20 particles with the Yukawa repulsion exp(−2r)/r in a periodic 3D cell

20 identical classical particles lie in a periodic cell of volume 20, which is a right prism over a 60° rhombus, with c/a = √(8/3). They and their images interact by v(r) = exp(−2r)/r. Enclose e₀, the least value of the energy per particle e.

Bounds, including those on the frustration, are rounded outwards (lower ones down, upper ones up). Gaps come from the printed bounds.

The edges are 2.418, 2.418, 3.949, and the wave exp(2πik·x) with indices (n₁ n₂ n₃) has k² = q/140.353, where q = 32n₁² + 32n₂² + 9n₃² − 32n₁n₂. Take Ewald's split v = s + w with s = ∫ exp(−τr²) exp(−1/τ) dτ/√(πτ) over τ > π, and let a hat denote the Fourier transform. Then e = b + ½ Σ s(r) + ½ Σ m ŵ(k). The first sum is over a particle's partners and images, averaged over particles, and the second over k ≠ 0, with m = |Σ exp(2πik·x)|²/400. The constant is b = [ŵ(0) − w(0)]/2 = 0.84012. Both sums are nonnegative, so e₀ ≥ 0.8401.

A Bravais lattice fits if its reciprocal basis has integer indices with determinant ±20. The best found are:
basis | q | first three r (partners) | ½ Σ s | ½ Σ m ŵ | e, at most
(1 2 2) (2 0 −2) (1 2 −3) | 132, 164, 177 | 1.016 (2), 1.047 (2), 1.119 (2) | 0.0234 | 0.0234 | 0.8870
(2 0 1) (0 2 2) (2 2 −2) | 137, 164, 164 | 1.016 (4), 1.151 (2), 1.209 (6) | 0.02385 | 0.02318 | 0.8872
(2 2 1) (1 0 4) (2 0 −2) | 137, 176, 164 | 0.995 (2), 1.016 (2), 1.151 (2) | 0.0246 | 0.0234 | 0.8882
(1 2 −2) (2 2 2) (1 −1 −3) | 132, 164, 177 | 0.957 (2), 1.088 (2), 1.151 (2) | 0.0255 | 0.0244 | 0.8901
The best of 304 numerical descents is lower by 0.0016. A particle's nearest partners average 6 at 1.05 and 6 at 1.21, and its verified energy gives e₀ ≤ 0.8854.

Following Delsarte and Yudin, move a function g(x) = Σ g_k cos(2πk·x)/20 from the first sum to the second. Both stay nonnegative if g lies below s summed over images and g_k ≥ −ŵ(k), and the bound rises by [g₀ − g(0)]/2. Linear programs find g, and Taylor bounds on boxes prove the inequality. Gaps are relative to the 0.0453 between b and the upper bound. Unused waves have g_k = 0, so their ½ Σ m ŵ is dropped, which is listed for the best trial on the same scale. The relaxed (dual) optimum can give an unused wave an impossible m ≤ −0.002, and the first with k² < 5.5 is named.
q up to | waves | lower bound | gap | dropped | violated | seconds
41 | 22 | 0.8469 | 85% | 50% | m(1 1 2) = −0.30 | 0.2
96 | 42 | 0.8548 | 68% | 50% | m(2 1 1) = −0.22 | 0.4
164 | 110 | 0.8688 | 37% | 9.1% | m(2 1 4) = −0.024 | 0.5
324 | 312 | 0.8820 | 7.5% | 0.13% | m(3 2 4) = −0.19 | 0.7
513 | 590 | 0.8827 | 6.0% | under 0.1% | m(4 4 1) = −0.018 | 2.7
681 | 916 | 0.8827 | 6.0% | under 0.1% | m(2 2 8) = −0.16 | 5.2
So 0.8827 ≤ e₀ ≤ 0.8854.

Some waves of the best certificate, with m averaged over those related by symmetry (uncertified; 0 means zero within the solvers' tolerance):
indices | number | q | k | ŵ | ŵ + g_k | m, relaxed | m, trial
(0 0 1) | 2 | 9 | 0.253 | 1.14 | 1.18 | 0 | 3×10⁻⁷
(1 1 0) | 6 | 32 | 0.477 | 0.343 | 0.351 | 0 | 0
(0 0 2) | 2 | 36 | 0.506 | 0.289 | 0.298 | 0 | 2×10⁻⁸
(1 1 2) | 12 | 68 | 0.696 | 0.0863 | 0.0773 | 0 | 0
(0 0 3) | 2 | 81 | 0.760 | 0.0557 | 0.0497 | 0 | 5×10⁻⁸
(2 1 0) | 6 | 96 | 0.827 | 0.0344 | 0.0185 | 0 | 0
(2 1 1) | 12 | 105 | 0.865 | 0.0260 | 0.0121 | 0 | 0
(1 1 3) | 12 | 113 | 0.897 | 0.0204 | 0.0108 | 0 | 0
(2 2 0) | 6 | 128 | 0.955 | 0.0130 | 0.00075 | 0 | 0.040
(2 1 2) | 12 | 132 | 0.970 | 0.0116 | 0.0011 | 0 | 0
(2 2 1) | 12 | 137 | 0.988 | 0.0100 | 0 | 0.10 | 0.11
(0 0 4) | 2 | 144 | 1.013 | 0.00818 | 0.0011 | 0 | 4×10⁻⁶
(2 2 2) | 12 | 164 | 1.081 | 0.00464 | 0 | 0.19 | 0.38
(1 1 4) | 12 | 176 | 1.120 | 0.00332 | 0 | 0.14 | 0
(2 1 3) | 12 | 177 | 1.123 | 0.00323 | 0 | 0.21 | 0
(2 2 3) | 12 | 209 | 1.220 | 0.00135 | 0 | 0.15 | 0.37
(3 2 0) | 12 | 224 | 1.263 | 0.000906 | 0 | 0.13 | 0
(0 0 5) | 2 | 225 | 1.266 | 0.000883 | 0 | 0.32 | 1
(3 2 1) | 24 | 233 | 1.288 | 0.000714 | 0 | 0.080 | 0
(2 1 4) | 12 | 240 | 1.308 | 0.000594 | 0.00071 | 0 | 0
(2 2 4) | 12 | 272 | 1.392 | 0.000258 | 0.00031 | 0 | 0.11
Over all waves, and from unrounded values, the trial's ½ Σ (ŵ + g_k) m is 15% of the gap, with 8% from (2 2 4), and its pairs' s − g is the rest.

The infinite fcc crystal has e = 0.88017. This cell provably frustrates it, by between 0.0025 and 0.0053 per particle.